The anatomy of a DQG certificate for glyoxylic acid (C₂H₂O₃), (12e, 11o)

The model geometry is planar Cs, with these bond lengths in Å: C1–O1 1.32; C1–O2 1.20; C1–C2 1.53; C2–O3 1.19; O1–H1 0.97; C2–H2 1.10. Angles: O1–C1–C2 113°, O2–C1–C2 123°, O3–C2–C1 125°, H2–C2–C1 112°, H1–O1–C1 112°. Dihedrals: O1–C1–C2–O3 0°, H1–O1–C1–C2 180°. H is the Coulomb Hamiltonian of 12 electrons in the 11 natural orbitals of a ¹A′ CASSCF/cc-pVDZ solution, with 13 inner orbitals (13 a′) kept full. This finite model is defined by its integrals in double precision, and its lower bounds say nothing about the continuum.

Orbitals (Cs labels; main atomic weights):
1 (a″): π(C1–O1); O1 2p 87%, C1 2p 12%
2 (a′): σ(C1–C2, C2–H2); C2 2s 29%, C2 2p 18%, C1 2p 18%
3 (a′): σ(O1–H1, C2–H2); O1 2p 39%, H1 1s 17%, H2 1s 15%
4 (a′): σ(C–C, O–H, C–H); C2 2p 35%, O1 2p 18%, H2 1s 14%
5 (a″): π(C1–O2); O2 2p 60%, C1 2p 26%
6 (a″): π(C2–O3); O3 2p 58%, C2 2p 34%
7 (a″): π*(C2–O3); C2 2p 41%, O3 2p 32%
8 (a″): π*(C–O, C–C); C1 2p 48%, O2 2p 19%, C2 2p 19%
9 (a′): σ*(C1–C2, C2–H2); C2 2s 32%, H2 1s 25%, C1 2p 13%
10 (a′): σ*(O1–H1); H1 1s 59%, O1 2p 22%
11 (a′): σ*(C1–C2, C2–H2); C2 2p 41%, H2 1s 26%

The determinant Φ with occupations |22222200000⟩ lies at −301.5042 hartree. E is H's lowest singlet eigenvalue, in millihartree (mEh) from there, and −E will be called the correlation energy. Which spin and symmetry blocks of the D, Q and G conditions carry the lower bound, and which squares hold its slack?

Energy bounds are rounded outwards (lower ones down, upper ones up). The gaps and percentages that follow come from the printed numbers, except the channels' shares in Φ and Ψ, which are rounded to add up to 100%.

⟨H⟩ is linear in the one- and two-electron density matrices (the moments), so its minimum under conditions that every state obeys is a lower bound, here certified in interval arithmetic. The minimizing moments are called the optimum. With annihilators a, occupations n = a†a and their total N, ⟨B†B⟩ ≥ 0 for any linear combination B of monomials aa (D), a†a† (Q) or a†a (G). The moments are spin-invariant, and obey the sum rules ⟨X(N − 12)⟩ = ⟨XS_z⟩ = 0 for X = 1 or a†a. So the 12 electrons form 21 singlet and 45 triplet pairs, and the 10 holes 15 and 30. The singlet operators are P(p,q) = (a_p↑a_q↓ + a_q↑a_p↓)/√2, P(p,p) = a_p↑a_p↓ and C(p,q) = (a†_p↑a_q↑ + a†_p↓a_q↓)/√2, and the triplets are represented by R(p,q) = a_p↑a_q↑ and M(p,q) = a†_p↑a_q↓. Each condition thus splits into a singlet and a triplet channel, which are matrices with a row for each operator.

Full CI (30,592 ¹A′ functions) gives a state Ψ with the leading weights |22222200000⟩ 0.899, |22222020000⟩ 0.028, |22220211000⟩ 0.0091, |22220202000⟩ 0.0087, |22221111000⟩ 0.0070, |22222011000⟩ 0.0065 and occupations 1.996, 1.982, 1.980, 1.977, 1.942, 1.913, 0.097, 0.054, 0.022, 0.021, 0.017. Ψ proves E ≤ −135.00 and is numerically exact, so a lower bound's gap to that is its own slack. DQG gives E ≥ −149.99 in 4.2 s, a gap of 14.99 mEh, or 11% of the correlation energy.

The multipliers found write H − L = Σ w B†B, with L the bound and w ≥ 0 in mEh, up to the sum rules and the spin average. So in Φ the squares add up to −L = 149.99 mEh. These are the largest, with the leading terms of each normalized B (all such details are uncertified).
block | terms of B that annihilate Φ | its other terms | w | ⟨B†B⟩ in Φ | product
G singlet A′ | 0.41 C(3,10) + 0.36 C(2,9) + 0.33 C(4,11) + … | −0.22 C(5,5) + 0.10 C(3,3) + 0.07 C(6,6) + 0.05 C(2,2) + 0.05 C(9,2) + … | 1262 | 0.013 | 16.4
G singlet A′ | 0.54 C(6,7) − 0.30 C(7,7) − 0.29 C(6,8) + … | −0.38 C(6,6) + 0.16 C(3,3) + 0.14 C(2,2) + 0.14 C(4,4) + 0.12 C(7,6) + … | 630 | 0.019 | 12.0
G singlet A′ | 0.45 C(3,10) − 0.43 C(2,9) − 0.41 C(4,11) + … | −0.06 C(9,2) − 0.06 C(11,4) − 0.05 C(3,3) + 0.05 C(5,5) + 0.04 C(10,3) + … | 944 | 0.012 | 11.3
G singlet A′ | 0.37 C(3,10) − 0.35 C(4,10) + 0.32 C(3,9) + … | −0.16 C(3,3) + 0.07 C(2,2) + 0.07 C(5,5) + 0.04 C(8,5) − 0.04 C(10,4) + … | 1038 | 0.0091 | 9.45
That is 33% of the sum.

In Ψ they add up to the gap, and the bound would be exact if every B annihilated Ψ. These are the largest there.
block | terms of B that annihilate Φ | its other terms | w | ⟨B†B⟩ in Ψ | product
G singlet A″ | 0.63 C(2,6) − 0.46 C(7,9) − 0.28 C(6,2) + … | none above 0.01 | 198 | 0.0055 | 1.09
G singlet A″ | 0.56 C(2,7) + 0.40 C(6,9) − 0.37 C(8,9) + … | 0.06 C(7,2) − 0.03 C(7,4) − 0.03 C(8,4) − 0.03 C(8,3) + 0.02 C(9,6) + … | 219 | 0.0046 | 1.01
G singlet A′ | 0.47 C(10,10) − 0.31 C(3,4) + 0.30 C(3,10) + … | 0.19 C(3,3) + 0.19 C(1,1) − 0.17 C(6,6) − 0.15 C(2,2) + 0.04 C(10,3) + … | 2278 | 0.00029 | 0.661
G singlet A′ | 0.41 C(3,10) + 0.36 C(2,9) + 0.33 C(4,11) + … | −0.22 C(5,5) + 0.10 C(3,3) + 0.07 C(6,6) + 0.05 C(2,2) + 0.05 C(9,2) + … | 1262 | 0.00051 | 0.644
That is 23% of the sum.

Each channel's share of those two sums, over all its squares before rounding, and the bound without it:
channel | rows | in Φ | in Ψ | E ≥ without it | factor on the gap
D singlet | 66 | 12% | 6% | −153.30 | ×1.22
D triplet | 55 | < 1% | 3% | −150.38 | ×1.03
Q singlet | 66 | 16% | 9% | −159.4 | ×1.63
Q triplet | 55 | < 1% | 5% | −151.06 | ×1.07
G singlet | 121 | 52% | 60% | −1449 | ×87.7
G triplet | 121 | 20% | 17% | −165.3 | ×2.02

Without the G singlet, the optimum violates G, for example on orbitals 1 [π(C1–O1)], 6 [π(C2–O3)], 7 [π*(C2–O3)] and 8 [π*(C–O, C–C)]. Take B₁ = n₁↑, B₂ = n₆↓ and B₃ = a†₇↓a₈↓.
rounded mean of | Ψ | optimum
B₁†B₁ = n₁↑ | 0.998 | 0.578
B₂†B₂ = n₆↓ | 0.956 | 0.554
B₃†B₃ = (1−n₇↓)n₈↓ = n₈↓ − n₇↓n₈↓ | 0.025 | 0.041
B₁†B₂ = n₁↑n₆↓ | 0.954 | 0.506
B₁†B₃ = n₁↑a†₇↓a₈↓ | 0.000 | −0.149
B₂†B₃ = n₆↓a†₇↓a₈↓ | 0.012 | 0.249
For B = B₁ − B₂ + B₃, the last column gives ⟨B†B⟩ = 0.578 + 0.554 + 0.041 − 2×0.506 − 2×0.149 − 2×0.249 = −0.635, against 0.047 in Ψ.

Without the G triplet, the optimum violates G, for example on orbital 10 [σ*(O1–H1)]. For B = a†₁₀↑a₁₀↓, B†B = (1−n₁₀↑)n₁₀↓ = n₁₀↓ − n₁₀↑n₁₀↓ has the mean 0.002 in Ψ, but −0.003 in that optimum.

Without the Q singlet, the optimum violates Q, for example on orbitals 2 [σ(C1–C2, C2–H2)], 6 [π(C2–O3)] and 7 [π*(C2–O3)]. Take B₁ = a†₇↑a†₇↓, B₂ = a†₆↑a†₆↓ and B₃ = a†₂↑a†₂↓.
rounded mean of | Ψ | optimum
B₁†B₁ = (1−n₇↑)(1−n₇↓) = 1 − n₇↑ − n₇↓ + n₇↑n₇↓ | 0.938 | 0.922
B₂†B₂ = (1−n₆↑)(1−n₆↓) = 1 − n₆↑ − n₆↓ + n₆↑n₆↓ | 0.038 | 0.038
B₃†B₃ = (1−n₂↑)(1−n₂↓) = 1 − n₂↑ − n₂↓ + n₂↑n₂↓ | 0.003 | 0.004
B₁†B₂ = a₇↓a₇↑a†₆↑a†₆↓ = a†₆↑a†₆↓a₇↓a₇↑ | −0.166 | −0.181
B₁†B₃ = a₇↓a₇↑a†₂↑a†₂↓ = a†₂↑a†₂↓a₇↓a₇↑ | −0.016 | −0.067
B₂†B₃ = a₆↓a₆↑a†₂↑a†₂↓ = a†₂↑a†₂↓a₆↓a₆↑ | 0.004 | −0.003
For B = B₁ + 3B₂ + 3B₃, the last column gives ⟨B†B⟩ = 0.922 + 9×0.038 + 9×0.004 − 6×0.181 − 6×0.067 − 18×0.003 = −0.242, against 0.287 in Ψ.

Without the D singlet, the optimum violates D, for example on orbitals 6 [π(C2–O3)], 7 [π*(C2–O3)] and 9 [σ*(C1–C2, C2–H2)]. Take B₁ = a₆↓a₆↑, B₂ = a₇↓a₇↑ and B₃ = a₉↓a₉↑.
rounded mean of | Ψ | optimum
B₁†B₁ = n₆↑n₆↓ | 0.951 | 0.949
B₂†B₂ = n₇↑n₇↓ | 0.035 | 0.037
B₃†B₃ = n₉↑n₉↓ | 0.006 | 0.007
B₁†B₂ = a†₆↑a†₆↓a₇↓a₇↑ | −0.166 | −0.178
B₁†B₃ = a†₆↑a†₆↓a₉↓a₉↑ | −0.002 | −0.009
B₂†B₃ = a†₇↑a†₇↓a₉↓a₉↑ | 0.002 | −0.012
For B = B₁ + 4B₂ + 4B₃, the last column gives ⟨B†B⟩ = 0.949 + 16×0.037 + 16×0.007 − 8×0.178 − 8×0.009 − 32×0.012 = −0.227, against 0.327 in Ψ.

Without the Q triplet, the optimum violates Q, for example on orbitals 1 [π(C1–O1)], 7 [π*(C2–O3)] and 8 [π*(C–O, C–C)]. Take B₁ = a†₁↑a†₇↑ and B₂ = a†₁↑a†₈↑.
rounded mean of | Ψ | optimum
B₁†B₁ = (1−n₁↑)(1−n₇↑) = 1 − n₁↑ − n₇↑ + n₁↑n₇↑ | 0.0015 | 0.0027
B₂†B₂ = (1−n₁↑)(1−n₈↑) = 1 − n₁↑ − n₈↑ + n₁↑n₈↑ | 0.0007 | 0.0010
B₁†B₂ = −(1 − n₁↑)a†₈↑a₇↑ | −0.0008 | −0.0025
In the last column the cross term's size exceeds the Cauchy–Schwarz limit √(0.0027×0.0010) = 0.0016. For B = B₁ + B₂, ⟨B†B⟩ = 0.0027 + 0.0010 − 2×0.0025 = −0.0013, against 0.0006 in Ψ.

Dropping a single symmetry block of G gives these lower bounds, and factors on the gap.
symmetry | rows | singlet | triplet
A′ | 61 | −1438 (×86.9) | −165.1 (×2.01)
A″ | 60 | −156.1 (×1.41) | −150.04 (×1.00)